The terms of spin 2 of i⁶ with a reversed quadrupole force: a test of Hund's first rule by pair counting

Six electrons occupy the 26 states of one l = 6 shell, without spin–orbit coupling. With n_λ the number of pairs of orbital angular momentum λ,
H = 100 n₀ − 60 n₁ − 38 n₂ − 68 n₃ − 30 n₄ − 29 n₅ + 14 n₆ + 19 n₇ + 50 n₈ + 34 n₉ + 39 n₁₀ − 26 n₁₁ − 34 n₁₂,
scaled and rounded from Coulomb repulsion on a sphere's surface, with the monopole part dropped and the quadrupole part reversed. Bound E, the lowest of the 737 terms of spin 2, and compare it with the term that Hund's rules pick.

Bounds are rounded outwards (lower ones down, upper ones up), the certificate's collected terms down, and the distance to Hund's term down. Gaps and percentages come from the printed numbers.

Hund's term ⁷(L = 21) occurs once and contains the determinant with m = 6, 5, 4, 3, 2, 1 up. That has n₃ ≈ 0.343, n₅ ≈ 1.11, n₇ ≈ 2.36, n₉ ≈ 4.21 and n₁₁ ≈ 6.98, so, from the unrounded numbers, E(⁷(L = 21)) ≈ −49.21. Likewise m = 6, 5, 4, 3, 2 up and m = 6 down is a ⁵(L = 26) state with n₅ ≈ 0.443, n₇ ≈ 1.36, n₈ ≈ 0.0827, n₉ ≈ 3.31, n₁₀ ≈ 1.02, n₁₁ ≈ 6.88 and n₁₂ ≈ 1.89, so, from the unrounded numbers, E ≤ −73.6.

Minimizing ⟨H⟩ over mean n_λ ≥ 0, under conditions that every state obeys, bounds E from below. Of the 15 pairs, spin 2 makes Y = n₁ + n₃ + n₅ + n₇ + n₉ + n₁₁ = S(S + 1)/2 + 3·6·4/8 = 12 triplets. So E ≥ −930.0, at n₂ = 3 and n₃ = 12. The squares of the charge and spin multipoles of rank k ≤ 12 can't be negative: G_k = 6 + 2 Σ R_k n_λ ≥ 0 and G′_k = 18 + 2 (Σ_(λ odd) − 3 Σ_(λ even)) R_k n_λ ≥ 0, with the 6j symbol R_k = 13(−1)^λ{6 6 λ; 6 6 k}. With v particles unpaired (the seniority), the quasi-spin Casimir gives n₀ = (6 − v)(22 − v)/52. The levels divide into 43 with v = 4 and 694 with v = 6, so n₀ ≤ 9/13.

Each step imposes the violated condition that raises the bound most. Only the closest runners-up are named, and bounds come from the unrounded minima.
1. G₁ = 6 − (42 n₀ + 41 n₁ + 39 n₂ + 36 n₃ + 32 n₄ + 27 n₅ + 21 n₆ + 14 n₇ + 6 n₈ − 3 n₉ − 13 n₁₀ − 24 n₁₁ − 36 n₁₂)/21 is −141/7 there. Imposing G₁ ≥ 0 gives E ≥ −779.4, at n₃ = 87/10, n₁₁ = 33/10 and n₁₂ = 3. In its place, G₆ (which was −5.7) would give −906.0, G₁₁ (which was −3.4) would give −915.8 and G₃ (which was −4.1) would give −921.9.
2. G′₁ = 18 + (126 n₀ − 41 n₁ + 117 n₂ − 36 n₃ + 96 n₄ − 27 n₅ + 63 n₆ − 14 n₇ + 18 n₈ + 3 n₉ − 39 n₁₀ + 24 n₁₁ − 108 n₁₂)/21 is −60/7 there. Imposing G′₁ ≥ 0 gives E ≥ −750.3, at n₂ = 3/5, n₃ = 159/20, n₁₁ = 81/20 and n₁₂ = 12/5. In its place, G₁₂ (which was −0.84) would give −761.3, G₆ (which was −3.1) would give −761.5 and G₁₁ (which was −0.84) would give −774.6.
3. G₆ = 6 + (14212 n₀ + 7106 n₁ − 1938 n₂ − 6460 n₃ − 3800 n₄ + 2451 n₅ + 5253 n₆ + 1086 n₇ − 4710 n₈ − 2365 n₉ + 5797 n₁₀ − 2904 n₁₁ + 484 n₁₂)/7106 is −2.88 there. Imposing G₆ ≥ 0 gives E ≥ −733.4, at n₁ ≈ 1.48, n₂ = 3/5, n₃ ≈ 6.35, n₁₁ ≈ 4.17 and n₁₂ = 12/5. In its place, G₃ (which was −0.30) would give −748.3.
4. G₃ = 6 − (308 n₀ + 264 n₁ + 184 n₂ + 83 n₃ − 19 n₄ − 100 n₅ − 140 n₆ − 126 n₇ − 58 n₈ + 44 n₉ + 132 n₁₀ + 121 n₁₁ − 121 n₁₂)/154 is −2.07 there. Imposing G₃ ≥ 0 gives E ≥ −708.2, at n₁ ≈ 1.13, n₃ ≈ 6.10, n₄ = 45/68, n₅ ≈ 0.736, n₁₁ ≈ 4.03 and n₁₂ = 159/68. In its place, G₁₂ (which was −0.77) would give −718.2.
5. G₁₂ ≈ 6 + 2 n₀ − 1.7143 n₁ + 1.2571 n₂ − 0.7857 n₃ + 0.416 n₄ − 0.1849 n₅ + 0.0681 n₆ − 0.0204 n₇ + 0.0049 n₈ − 0.0009 n₉ + 0.0001 n₁₀ − 1×10⁻⁵ n₁₁ + 4×10⁻⁷ n₁₂ is −0.59 there. Imposing G₁₂ ≥ 0 gives E ≥ −706.8, at n₁ ≈ 0.936, n₂ ≈ 0.400, n₃ ≈ 6.13, n₄ ≈ 0.221, n₅ ≈ 0.952, n₁₁ ≈ 3.99 and n₁₂ ≈ 2.38.
Now all 25 hold. For a certificate, subtract the conditions with rounded multipliers, collect terms, and give all 15 pairs the lowest coefficient:
H ≥ H − 7.916 G₁ − 4.651 G′₁ − 14.3 G₆ − 11.98 G₃ − 2.409 G₁₂ − 8.925 (Y − 12)
≥ −196.248 + 78.468 n₀ − 34.023 n₁ − 34.027 n₂ − 34.033 n₃ − 34.033 n₄ − 34.034 n₅ − 13.664 n₆ + 6.514 n₇ + 53.229 n₈ + 31.463 n₉ + 41.339 n₁₀ − 34.031 n₁₁ − 34.038 n₁₂
≥ −196.248 − 15·34.038 ≥ −706.9. The unrounded certificate, which isn't printed, proves the stronger −706.8.

The best S = 2 vector in 831 determinants, with n_λ ≈ 0.05, 1.32, 0.42, 2.27, 0.73, 2.57, 0.27, 1.20, 0.03, 0.86, 0.01, 3.77, 1.49, gives E ≤ −431.7. Its excess of 275.2 over −706.9 comes from the certificate's terms (multiplier times value in the unrounded state), led by 14.3·4.39 for G₆ (23%), 65.501·0.861 for n₉ (20%), 4.651·11.0 for G′₁ (19%), 40.552·1.20 for n₇ (18%) and 11.98·2.87 for G₃ (12%). The linear program (6 ms) leaves a gap of 72% of 382.4, that vector's distance to ⁷(L = 21). For O cubic in the fermion operators, O†O + OO† ≥ 0 has no three-body part. These T1 and T2 conditions (0.3 s) raise the bound to −592.9 (gap 42%).
So −543.7 ≤ E − E(⁷(L = 21)) ≤ −382.4, with the lower bound from the run with T1 and T2, whose own certificate isn't printed. The trial state proves that ⁷(L = 21) isn't the ground term.

Lower and upper bounds on the lowest term of each spin, measured from ⁷(L = 21):
S | how many | linear program | + T1, T2 | at most
3 | 94 | −477.2 | −353.6 | −286.2
2 | 737 | −657.6 | −543.7 | −382.4
1 | 1,795 | −672.6 | −617.9 | −529.6
0 | 1,170 | −672.6 | −596.7 | −503.3
These bounds leave S = 2, 1 or 0 open for the ground state.